The mixture A₅B₂ in a one-dimensional trap, with contact forces

Five bosons A of mass 1 and two bosons B of mass 6 move in ℝ, each with p²/2m + ½mx² (ħ = ω = 1). A pair at distance r has V = 0.5δ(r) for AA, V = δ(r) for AB and V = 0.5δ(r) for BB. E is the ground-state energy.

Bounds, including those on the pairs' levels, are rounded outwards (lower ones down, upper ones up). The gap and its percentage come from the printed numbers.

The total mass is 5 + 12 = 17. Post's identity makes H − 1/2 a sum of pair terms ½wp² + ½kr² + V, with k = mm′/17 and w = (m + m′)²/(17mm′). For gδ(r) the lowest level is η√(wk), where 2Γ(¾ − η/2)/Γ(¼ − η/2) = −γ and γ = g/(w³k)^¼.
pair | number | k | w | √(wk) | γ | η | level ≥
AA | 10 | 1/17 | 4/17 | 0.11765 | 3.0052 | 1.18925 | 0.1399
AB | 10 | 6/17 | 49/102 | 0.4118 | 2.248 | 1.1155 | 0.4593
BB | 1 | 36/17 | 4/17 | 0.7059 | 1.2269 | 0.9479 | 0.6691
So E ≥ 0.5 + 10 × 0.1399 + 10 × 0.4593 + 0.6691 = 7.1611.

The internal kinetic energy of A₅ and B₂ can be reshared, since any normalized mix of pᵢ − P/N, pⱼ − P′/N′ and two species' relative momentum is conjugate to r, with P and P′ their total momenta. A share s from N bosons of total mass M gives like pairs w = 4s/M, and n unlike pairs √w = Σ√(s(N − 1)²/Mn) + √((M + M′)²/17MM′n). A gives 0.33 (was 5/17) to AA and 0.67 (was 12/17) to AB; B gives 0.4 (was 5/17) to AB and 0.6 (was 12/17) to BB (20 ms to optimize).
pair | w, rounded down | √(wk) | γ | η | level ≥
AA | 0.33 × 4/5 ≥ 0.26400 | 0.1246 | 2.7566 | 1.1681 | 0.1455
AB | [√(0.67 × 8/25) + √(0.4 × 1/120) + √(17/600)]² ≥ 0.47484 | 0.4094 | 2.268 | 1.1178 | 0.4576
BB | 0.6 × 1/3 ≥ 0.20000 | 0.6508 | 1.386 | 0.9818 | 0.6389
Now E ≥ 0.5 + 10 × 0.1455 + 10 × 0.4576 + 0.6389 = 7.1699.

From above take exp(−½Σar²), with a = 0.017 for AA, 0.17 for AB and 1.3 for BB. A pair has ⟨r²⟩ = (1/2)R and ⟨δ⟩ = 1/√(πR), where R is its resistance in a network of conductances a. Modes within A have stiffness 5 × 0.017 + 2 × 0.17 = 0.425 and within B have stiffness 5 × 0.17 + 2 × 1.3 = 3.45. Energies are rounded up.
pair | R | (1/4)a(1/m + 1/m′) | (1/4)kR | ⟨V⟩ | all such pairs
AA | 2/0.425 ≈ 4.706 | 0.0085 | 0.0693 | 0.1301 | 2.0790
AB | (4/5)/0.425 + (1/2)/3.45 + 1/1.700 ≈ 2.6155 | 0.0496 | 0.2308 | 0.3489 | 6.2930
BB | 2/3.45 ≈ 0.57971 | 0.1084 | 0.3070 | 0.3706 | 0.7860
With the centre of mass, E ≤ 9.6580.

So 7.1699 ≤ E ≤ 9.6580. The gap 2.4881 is 48% of the trial state's Σ|⟨V⟩| = 5.16, and resharing gained little. Gaussians of the unrounded widths overshoot the reshared levels by totals of 0.6792 for AA, 1.6749 for AB and 0.1250 for BB, leaving 0.0090 for the trial state's extra kinetic energy and rounding.

Changing only AB gives:
V for AB | A's share to AB | Post | reshared | upper
−δ(r) | 0.948 | −7.648 | −5.822 | 0.170
0.5δ(r) | 0.57 | 6.372 | 6.410 | 7.814
2δ(r) | 0.75 | 7.824 | 7.853 | 12.876